Anticommuting sets for a compass model in a field on an infinite decorated chain of three sites per cell

Each site has a spin ½ with Pauli matrices X, Y, Z, and a string is a product of these. H is the sum of h over all shifts of the site numbers by multiples of 3. Enclose the ground-state energy per cell, e₀, for
  (a) h = −Z₁Z₂ − Y₁Y₃ − X₁X₄ − X₁X₅ − X₂X₆ − Z₃Z₆ − Y₁ − Y₂ − Y₃
  (b) h = −Y₁Y₂ − Y₁Y₃ − 3X₁X₄ − Z₁Z₅ − 3X₂X₆ − Z₃Z₆ − 2Y₁ − 2Y₂ − Y₃
  (c) h = −2X₁X₂ − Y₁Y₃ − 4Z₁Z₄ − Y₁Y₅ − Z₂Z₆ − 4X₃X₆ − Z₁ − 2Z₂ − Z₃

Bounds are rounded outwards (lower ones down, upper ones up). Percentages come from the rounded numbers as printed.

(a) Giving each term its own lowest eigenvalue, e₀ ≥ −9. After averaging the state over shifts, a string and its shifts have the same mean. These terms anticommute:
  Z₁Z₂ with Y₁Y₃, X₁X₄, X₁X₅, X₂X₆, Y₁, Y₂
  Y₁Y₃ with X₁X₄, X₁X₅, Z₃Z₆
  X₁X₄ with Y₁, Z₄Z₅, Y₄Y₆, Y₄
  X₁X₅ with Y₁, Z₄Z₅, Y₅
  X₂X₆ with Z₃Z₆, Y₂, Y₄Y₆, Z₆Z₉, Y₆
  Z₃Z₆ with Y₃, Y₄Y₆, Y₆
A sum Σ aP of mutually anticommuting strings squares to Σ a², so it is at least −√(Σ a²). Splitting the terms into such groups,
  −Z₁Z₂ − Y₁Y₃ − X₁X₄ ≥ −√(1 + 1 + 1) = −√3
  −X₁X₅ − Y₅ ≥ −√(1 + 1) = −√2
  −X₂X₆ − Z₃Z₆ − Y₆ ≥ −√(1 + 1 + 1) = −√3
  −Y₁ ≥ −1
and e₀ ≥ −1 − √2 − 2√3 ≥ −5.8784.

Putting a = ⟨P⟩ gives Σ⟨P⟩² ≤ 1 on any such set. These inequalities can be added with weights, even where the sets overlap. The weighted sets
  1 × {Z₁Z₂, Y₁Y₃, X₁X₄}
  4 × {Z₁Z₂, X₁X₄, Y₁}
  1 × {Z₁Z₂, Y₁Y₃, X₁X₅}
  4 × {X₁X₅, Z₄Z₅, Y₅}
  4 × {X₂X₆, Z₃Z₆, Y₆}
  2 × {X₂X₆, Z₃Z₆, Y₄Y₆}
add up to 10⟨Z₁Z₂⟩² + 4⟨Y₁Y₃⟩² + 5⟨X₁X₄⟩² + 5⟨X₁X₅⟩² + 6⟨X₂X₆⟩² + 6⟨Z₃Z₆⟩² + 4⟨Y₁⟩² + 4⟨Y₂⟩² + 4⟨Y₃⟩² ≤ 16. By Cauchy–Schwarz, with each squared coupling divided by its coefficient in that sum,
  ⟨h⟩² ≤ 16·(1/10 + 1/4 + 1/5 + 1/5 + 1/6 + 1/6 + 1/4 + 1/4 + 1/4) = 88/3,
so e₀ ≥ −2√66/3 ≥ −5.4161.

For an upper bound, take the state (unnormalized, with Z = 1 on ↑), repeated every three sites:
  (1 − 3i)|↑↑↑⟩ + 6|↑↑↓⟩ + (3 − i)|↑↓↑⟩ + (2 + 3i)|↑↓↓⟩ + (2 − i)|↓↑↑⟩ + (3 + 3i)|↓↑↓⟩ + (4 + 2i)|↓↓↑⟩ + (−1 + 5i)|↓↓↓⟩ on sites 1, 2 and 6, with ⟨X₁⟩ = ⟨Y₁⟩ = 2/3, ⟨X₂⟩ = 12/23, ⟨Y₂⟩ = 52/69, ⟨Y₆⟩ = 20/23, ⟨Z₆⟩ = −8/23, ⟨Z₁Z₂⟩ = 1/3, ⟨X₂X₆⟩ = 22/69
A term's mean is the product of its parts' means in the blocks. This gives ⟨h⟩ = −1/3 − (2/3)·(20/23) − (2/3)·(2/3) − (2/3)·(12/23) − 22/69 − (−8/23)·(−8/23) − 2/3 − 52/69 − 20/23 ≤ −4.4349.

Hence −5.4161 ≤ e₀ ≤ −4.4349, a gap of 22% of the trial energy's depth below the spectrum's mean (at 0). A ring of 12 sites gives −4.739 (uncertified).

(b) Term by term, e₀ ≥ −15. These terms anticommute:
  Y₁Y₂ with X₁X₄, Z₁Z₅, X₂X₆
  Y₁Y₃ with X₁X₄, Z₁Z₅, Z₃Z₆
  X₁X₄ with Z₁Z₅, Y₁, Y₄Y₅, Y₄Y₆, Z₄Z₈, Y₄
  Z₁Z₅ with Y₁, Y₄Y₅, X₅X₉, Y₅
  X₂X₆ with Z₃Z₆, Y₂, Y₄Y₆, Z₆Z₉, Y₆
  Z₃Z₆ with Y₃, Y₄Y₆, Y₆
Grouping the terms,
  −2Y₁ − 3X₁X₄ ≥ −√(4 + 9) = −√13
  −Y₁Y₃ − Z₃Z₆ ≥ −√(1 + 1) = −√2
  −Z₁Z₅ − 2Y₅ − 3X₅X₉ ≥ −√(1 + 4 + 9) = −√14
  −Y₁Y₂ − Y₃ ≥ −2 (term by term)
and e₀ ≥ −2 − √2 − √13 − √14 ≥ −10.7615.

The weighted sets
  1 × {Y₁Y₂, X₁X₄, Z₁Z₅}
  2 × {X₁X₄, Z₁Z₅, Y₁}
  1 × {X₂X₆, Z₃Z₆, Y₆}
  1 × {X₂X₆, Z₃Z₆, Y₄Y₆}
  2 × {Z₁Z₅, X₅X₉, Y₅}
add up to ⟨Y₁Y₂⟩² + ⟨Y₁Y₃⟩² + 3⟨X₁X₄⟩² + 5⟨Z₁Z₅⟩² + 4⟨X₂X₆⟩² + 2⟨Z₃Z₆⟩² + 2⟨Y₁⟩² + 2⟨Y₂⟩² + ⟨Y₃⟩² ≤ 7. By Cauchy–Schwarz,
  ⟨h⟩² ≤ 7·(1 + 1 + 9/3 + 1/5 + 9/4 + 1/2 + 4/2 + 4/2 + 1) = 1813/20,
so e₀ ≥ −9.5211.

For an upper bound, take the state, repeated every three sites:
  −3i|↑↑↑⟩ + 7|↑↑↓⟩ + 6|↑↓↑⟩ + 3i|↑↓↓⟩ + (2 + 2i)|↓↑↑⟩ + (−5 + 4i)|↓↑↓⟩ + (−5 + 4i)|↓↓↑⟩ + (−2 − 3i)|↓↓↓⟩ on sites 1, 5 and 9, with ⟨X₁⟩ = −80/103, ⟨Y₁⟩ = ⟨X₅X₉⟩ = 64/103, ⟨Y₅⟩ = ⟨Y₉⟩ = 80/103, ⟨Z₉⟩ = −9/103, ⟨Z₁Z₅⟩ = 9/103
This gives ⟨h⟩ = −(64/103)·(80/103) − (64/103)·(80/103) − 3·(−80/103)·(−80/103) − 9/103 − 3·(64/103) − (−9/103)·(−9/103) − 2·(64/103) − 2·(80/103) − 80/103 ≤ −8.3069.

Hence −9.5211 ≤ e₀ ≤ −8.3069, a gap of 15% of the trial energy's depth below the spectrum's mean (at 0). A ring of 12 sites gives −8.728.

(c) Term by term, e₀ ≥ −17. These terms anticommute:
  X₁X₂ with Y₁Y₃, Z₁Z₄, Y₁Y₅, Z₂Z₆, Z₁, Z₂
  Y₁Y₃ with Z₁Z₄, X₃X₆, Z₁, Z₃
  Z₁Z₄ with Y₁Y₅, X₄X₅, Y₄Y₆, Y₄Y₈
  Y₁Y₅ with Z₁, X₄X₅, Z₅Z₉, Z₅
  Z₂Z₆ with X₃X₆, Y₄Y₆, X₆X₉
  X₃X₆ with Z₃, Y₄Y₆, Z₆
Grouping the terms,
  −2X₁X₂ − 4Z₁Z₄ − Y₁Y₅ ≥ −√(4 + 16 + 1) = −√21
  −4X₃X₆ − Z₂Z₆ − Y₄Y₆ ≥ −√(16 + 1 + 1) = −3√2
  −Z₁ − 2Z₂ − Z₃ ≥ −4 (term by term)
and e₀ ≥ −4 − 3√2 − √21 ≥ −12.8253.

The weighted sets
  1 × {X₁X₂, Y₁Y₃, Z₁}
  4 × {X₁X₂, Z₁Z₄, Y₁Y₅}
  2 × {Y₁Y₅, X₄X₅, Z₅}
  2 × {Y₁Y₃, X₃X₆, Z₃}
  2 × {Z₂Z₆, X₃X₆, Y₄Y₆}
add up to 7⟨X₁X₂⟩² + 5⟨Y₁Y₃⟩² + 4⟨Z₁Z₄⟩² + 6⟨Y₁Y₅⟩² + 2⟨Z₂Z₆⟩² + 4⟨X₃X₆⟩² + ⟨Z₁⟩² + 2⟨Z₂⟩² + 2⟨Z₃⟩² ≤ 11. By Cauchy–Schwarz,
  ⟨h⟩² ≤ 11·(4/7 + 1/5 + 16/4 + 1/6 + 1/2 + 16/4 + 1 + 4/2 + 1/2) = 29887/210,
so e₀ ≥ −11.9298.

For an upper bound, take these blocks side by side, repeated every three sites:
  7|↑↑⟩ + |↓↓⟩ on sites 1 and 2, with ⟨Y₁⟩ = ⟨Y₂⟩ = 0, ⟨Z₁⟩ = ⟨Z₂⟩ = 24/25, ⟨X₁X₂⟩ = 7/25
  4|↑⟩ − 3|↓⟩ on site 3, with ⟨X₃⟩ = −24/25, ⟨Y₃⟩ = 0, ⟨Z₃⟩ = 7/25
This gives ⟨h⟩ = −2·(7/25) − 4·(24/25)·(24/25) − (24/25)·(7/25) − 4·(−24/25)·(−24/25) − 24/25 − 2·(24/25) − 7/25 = −11.3616.

Hence −11.9298 ≤ e₀ ≤ −11.3616, a gap of 5.0% of the trial energy's depth below the spectrum's mean (at 0). A ring of 12 sites gives −11.523.